A moment hierarchy for Cr₇Mn as a ring of 8

Sites 1…7 are Cr³⁺ (s = 3/2); site 8 is Mn²⁺ (s = 5/2). H = Σ J Sᵢ·Sⱼ over 8 bonds (model values, cm⁻¹):
J = 12 on 1–2, 2–3, 3–4, 4–5, 5–6, 6–7
J = 10 on 1–8, 7–8
It has 98,304 states and 2 site symmetries. Enclose its ground-state energy E₀.

Bounds, including those in the coupled state's steps, are rounded outwards (lower ones down, upper ones up). Gaps and percentages come from the printed bounds.

Luttinger–Tisza. As a matrix, J + diag(μ) ⪰ 0 for μ = 27.3 on {1,7}, 24 on {2…6} and 13.1 on {8}. Then H + ½Σ μSᵢ² is a sum of squares, and E₀ ≥ −½Σ μ s(s+1) = −½(2×27.3×3.75 + 5×24×3.75 + 13.1×8.75) ≥ −384.69. With s² instead, unentangled states have ⟨H⟩ ≥ −237.37.

Or split H into solvable pieces and their symmetry images, and add up the minima. S(A) sums the spins on the sites A:
  10 S₁·S(2,8) ≥ −10×(3/2)×(4 + 1) = −75; likewise S₇·S(6,8)
  2 S₂·S(1,3) ≥ −2×(3/2)×(3 + 1) = −12; likewise S₆·S(5,7)
  10 S₃·S(2,4) ≥ −10×(3/2)×(3 + 1) = −60; likewise S₅·S(4,6)
  2 S₄·S(3,5) ≥ −2×(3/2)×(3 + 1) = −12
Pairs in several pieces get their full J: 10 + 2 = 12 on 1–2, 2–3, 3–4 (and pairs equivalent by symmetry). So E₀ ≥ −2×75 − 2×12 − 2×60 − 12 = −306. Luttinger–Tisza's optimum would make 10 S₁·S(2,8) ≈ −95, below its minimum.

From above, couple spins of sizes a and b to c (a ⊗ b → c), step by step. In a coupled state Sᵢ acts as gᵢS(A) (projection theorem), with g = 1 at first. Joining A to B adds the energy K times the product S(A)·S(B), where K = Σ J gᵢgⱼ over the bonds between them:
  Align S(3,5) to 3: g = 1/2.
  Align S(6,8) to 4: g = 3/8 for s = 3/2 and 5/8 for s = 5/2.
  S(6,8) with S₇, 4 ⊗ 3/2 → 5/2: product (8.75 − 20 − 3.75)/2 = −7.5, K = 12×(3/8) + 10×(5/8) = 10.75, energy −80.625; g scales by (20 − 7.5)/8.75 = 10/7 and −3/7.
  S₂ with S(6,7,8), 3/2 ⊗ 5/2 → 4: product (20 − 3.75 − 8.75)/2 = 3.75, K = 0, energy 0; g scales by (3.75 + 3.75)/20 = 3/8 and 5/8.
  S₁ with S(2,6,7,8), 3/2 ⊗ 4 → 5/2: product (8.75 − 3.75 − 20)/2 = −7.5, K = 12×(3/8) + 10×(125/224) = 1129/112, energy < −75.602; g scales by (3.75 − 7.5)/8.75 = −3/7 and 10/7.
  S(1,2,6,7,8) with S₄, 5/2 ⊗ 3/2 → 4: product (20 − 8.75 − 3.75)/2 = 3.75, K = 0, energy 0; g scales by (8.75 + 3.75)/20 = 5/8 and 3/8.
  S(1,2,4,6,7,8) with S(3,5), 4 ⊗ 3 → 1: product (2 − 20 − 12)/2 = −15, K = 12×(75/224)×(1/2) + 2×12×(3/8)×(1/2) + 12×(1875/6272)×(1/2) > 8.30261, energy < −124.539.
So E₀ ≤ −80.625 − 75.602 − 124.539 < −280.76, with S = 1.

Matrix-product states of spin 1 keeping 10, 30 and 44 multiplets (0.9 s) certify E₀ ≤ −293.68, −293.76 and −293.76. From below, minimize ⟨H⟩ over moments that obey ⟨O†O⟩ ≥ 0 for O in a growing span of operators, and two commutator conditions that any ground state meets. Quadratics are Sᵢ·Sⱼ, Sᵢ×Sⱼ and the symmetric traceless tensors SᵢᵃSⱼᵇ (also with i = j). Gaps are relative to the best trial energy, −293.76:
  the identity and the 8 spins, which is Luttinger–Tisza with the best μ (16 moments, <0.1 s): E₀ ≥ −384.57, gap 31%
  + quadratics on the 8 bonds (94 moments, <0.1 s): E₀ ≥ −299.17, gap 1.8%
  + quadratics on 16 pairs within distance 2 (193 moments, 0.1 s): E₀ ≥ −296.78, gap 1.0%
  + quadratics on all 28 pairs (230 moments, 0.3 s): E₀ ≥ −295.34, gap 0.54%
  + ⟨[H, Sᵢ·Sⱼ×Sₖ]⟩ = 0 (230 moments, 0.3 s): E₀ ≥ −295.21, gap 0.49%
  + ⟨[O†, [H, O]]⟩ ≥ 0 (230 moments, 1 s): E₀ ≥ −294.93, gap 0.40%
  + Sᵢ(Sⱼ·Sₖ) and Sᵢ·Sⱼ×Sₖ on connected sites (554 moments, 1 s): E₀ ≥ −293.99, gap 0.078%
So −36.749 ≤ E₀/8 ≤ −36.720. Entanglement gains at least −237.37 + 293.76 = 56.39 cm⁻¹, and the enclosure's width, 0.23, is 0.41% of that.

The quadratics gain 89.23 in reaching −295.34. That bound falls to −300.62 (6% of the gain lost) without Sᵢ·Sⱼ, falls to −343.21 (54% of the gain lost) without Sᵢ×Sⱼ and falls to −295.43 (under 1% of the gain lost) without the tensors.

Uncertified mean ⟨Sᵢ·Sⱼ⟩ in the last relaxation (trial state in brackets), for 17 of the 28 pairs:
  distance 1: −2.71 (−2.71) on 2 pairs like 1–2, −4.57 (−4.57) on 2 pairs like 1–8, −2.89 (−2.88) on 2 pairs like 2–3, −2.84 (−2.84) on 2 pairs like 3–4
  distance 2: 1.93 (1.94) on 2 pairs like 1–3, 2.03 (2.03) on 1–7, 1.99 (2.00) on 2 pairs like 2–4
  distance 3: −1.76 (−1.77) on 2 pairs like 1–4
  distance 4: 1.70 (1.71) on 2 pairs like 1–5
The pieces' gap of 4.2% arises as the trial state's unrounded correlations give 10 S₁·S(2,8) ≈ −72.8 against −75, 2 S₂·S(1,3) ≈ −11.18 against −12, 10 S₃·S(2,4) ≈ −57.2 against −60 and 2 S₄·S(3,5) ≈ −11.35 against −12.

With ⟨H⟩ at most the trial energy, quadratics and commutators certify that in any ground state ⟨Sᵢ·Sⱼ⟩, averaged over the 2 pairs like 1–2, is in [−2.8, −2.59], below the unentangled limit −2.25. Likewise 1.8 ≤ S(S+1) ≤ 2.5, so the total spin is 1. As no loop is frustrated, Lieb–Mattis agrees.